Pairing of 52 active spin-½ atoms in shells of a 2:1 oblate trap: quasi-spin bounds

Above two frozen levels, the model keeps four levels at ε = 0, 1, 2, 3 (in model units), with room for Ω = 4, 6, 9, 12 time-reversed pairs. All 52 spin-½ atoms are paired (seniority 0). With p_j pairs in level j, and S₊ = Σ S_j₊ creating a pair in any state,
H = 2 p₂ + 4 p₃ + 6 p₄ − G S₊S₋, G = 0.15.
Bound the lowest energy E in this sector.

Bounds are rounded outwards (lower ones down, upper ones up), and the terms that go into them to the safe side. Gaps come from the printed numbers, unless stated otherwise.

The levels are quasi-spins 2, 3, 9/2, 6, with S_j₊S_j₋ = p_j(Ω_j − p_j + 1). The Fermi sea p = (4, 6, 9, 7) gives E ≤ 90 − 0.15·(4·1 + 6·1 + 9·1 + 7·6) = 80.85. The total quasi-spin is ≤ 31/2, so its Casimir gives S₊S₋ ≤ 26·6 = 156 and E ≥ 90 − 0.15·156 = 66.6. The state φ that attains 156 fills each level to 26/31, and has energy (26/31)·120 − 23.4 ≤ 77.25.

Schur complement. The state φ draws 26 of 31 places without replacement, so its energy variance is (26·5/30)·[600/31 − (120/31)²] ≤ 18.939. Orthogonal to φ the quasi-spin is ≤ 29/2, so S₊S₋ ≤ 25·5 and H ≥ 90 − 0.15·125 = 71.25. With φ's energy rounded down, the lower root of (77.245 − E)(71.25 − E) = 18.939 gives E ≥ 68.96.

Hole pairs as bosons. The full levels have Σ 2ε_jΩ_j = 120, and S₊S₋ = S₋S₊ + 21. Since Ω_j − p_j ≥ S_j₋S_j₊/Ω_j, Cauchy–Schwarz shows that each of the 5 missing pairs takes away at most z, for any z > 6 with G Σ Ω_j/(z − 2ε_j) ≤ 1. At z = 9.25 that sum is 0.15·(4/9.25 + 6/7.25 + 9/5.25 + 12/3.25) < 1, so E ≥ 120 − 3.15 − 5·9.25 ≥ 70.60.

Cauchy–Schwarz. Here the hole ordering S₊S₋ = S₋S₊ + 21 does better. With weights w = 0.077, 0.155, 0.275, 0.493 of sum 1, S₋S₊ ≤ Σ S_j₋S_j₊/w_j, so H ≥ Σ f_j(p_j) − 3.15 with convex f_j:
f₁ = −(0.15/0.077)(p + 1)(4 − p), increments −3.90, 0, 3.90, 7.79
f₂ = 2 p − (0.15/0.155)(p + 1)(6 − p), increments −1.87, 0.06, 2.00, 3.94, 5.87, 7.81
f₃ = 4 p − (0.15/0.275)(p + 1)(9 − p), increments 0.18, 1.27, 2.36, 3.45, …, 8.91
f₄ = 6 p − (0.15/0.493)(p + 1)(12 − p), increments 2.96, 3.57, 4.17, 4.78, …, 9.65
The 26 smallest increments end at 7.82 (next: 7.83) and give p = (4, 6, 8, 8), so E ≥ 0 + 12 + 27.09 + 37.046 − 3.15 ≥ 72.98.

Barta. No off-diagonal element of H is positive, so E is at least the least local energy Hψ/ψ of any ψ > 0. With the amplitude Π x_j^p_j on each placement of the 26 pairs, Hψ/ψ = Σ 2ε_j p_j − G[26 + (Σ p_j/x_j)(Σ (Ω_j − p_j) x_j)]. For x = 1, 0.783, 0.567, 0.351, the five lowest of the 55 fillings p and the highest are
(4, 6, 9, 7): 90 − 0.15·(26 + 47.4789·1.755) ≥ 73.601
(4, 6, 4, 12): 100 − 0.15·(26 + 52.9056·2.835) ≥ 73.601
(0, 5, 9, 12): 118 − 0.15·(26 + 56.4468·4.783) ≥ 73.602
(4, 1, 9, 12): 110 − 0.15·(26 + 55.3382·3.915) ≥ 73.602
(1, 4, 9, 12): 116 − 0.15·(26 + 56.1697·4.566) ≥ 73.629
(2, 6, 9, 9): 102 − 0.15·(26 + 51.1769·3.053) ≥ 74.663
So E ≥ 73.601.

The projected BCS state (S₁₊ + 0.77 S₂₊ + 0.54 S₃₊ + 0.33 S₄₊)²⁶|0⟩/26! has a squared norm of about 8.37×10⁻¹⁰, the t²⁶ coefficient of (1 + t)⁴ (1 + 0.5929 t)⁶ (1 + 0.2916 t)⁹ (1 + 0.1089 t)¹². It has ⟨p⟩ ≈ 3.85, 5.62, 7.90, 8.64 and, from unrounded values, Σ 2ε_j⟨p_j⟩ ≤ 94.64773 and ⟨S₊S₋⟩ ≥ 138.24783, so E ≤ 94.64773 − 0.15·138.24783 ≤ 73.9106. Barta's least and greatest local energies Hψ/ψ for a converged ψ > 0 (55 components, 10 ms) give 73.9095 ≤ E ≤ 73.9096, with ⟨p⟩ ≈ 3.85, 5.62, 7.89, 8.64. That upper bound is a gain of 6.9404 on the sea, of which this projected state misses 0.014%.

The column G = 0.15 gives the gap from each lower bound above to 73.9096, as a share of that gain. The other two use their own gains, and retuned, unrounded bounds.
method | G = 0.0375 | G = 0.15 | G = 0.6 | time
Casimir | 703% | 105% | 20% | <1 ms
Schur | 823% | 71% | 2.0% | <1 ms
bosons | 199% | 48% | 19% | 70 ms
Cauchy–Schwarz | 1.9% | 13% | 14% | 60 ms
Barta | 30% | 4.4% | 0.27% | 30 ms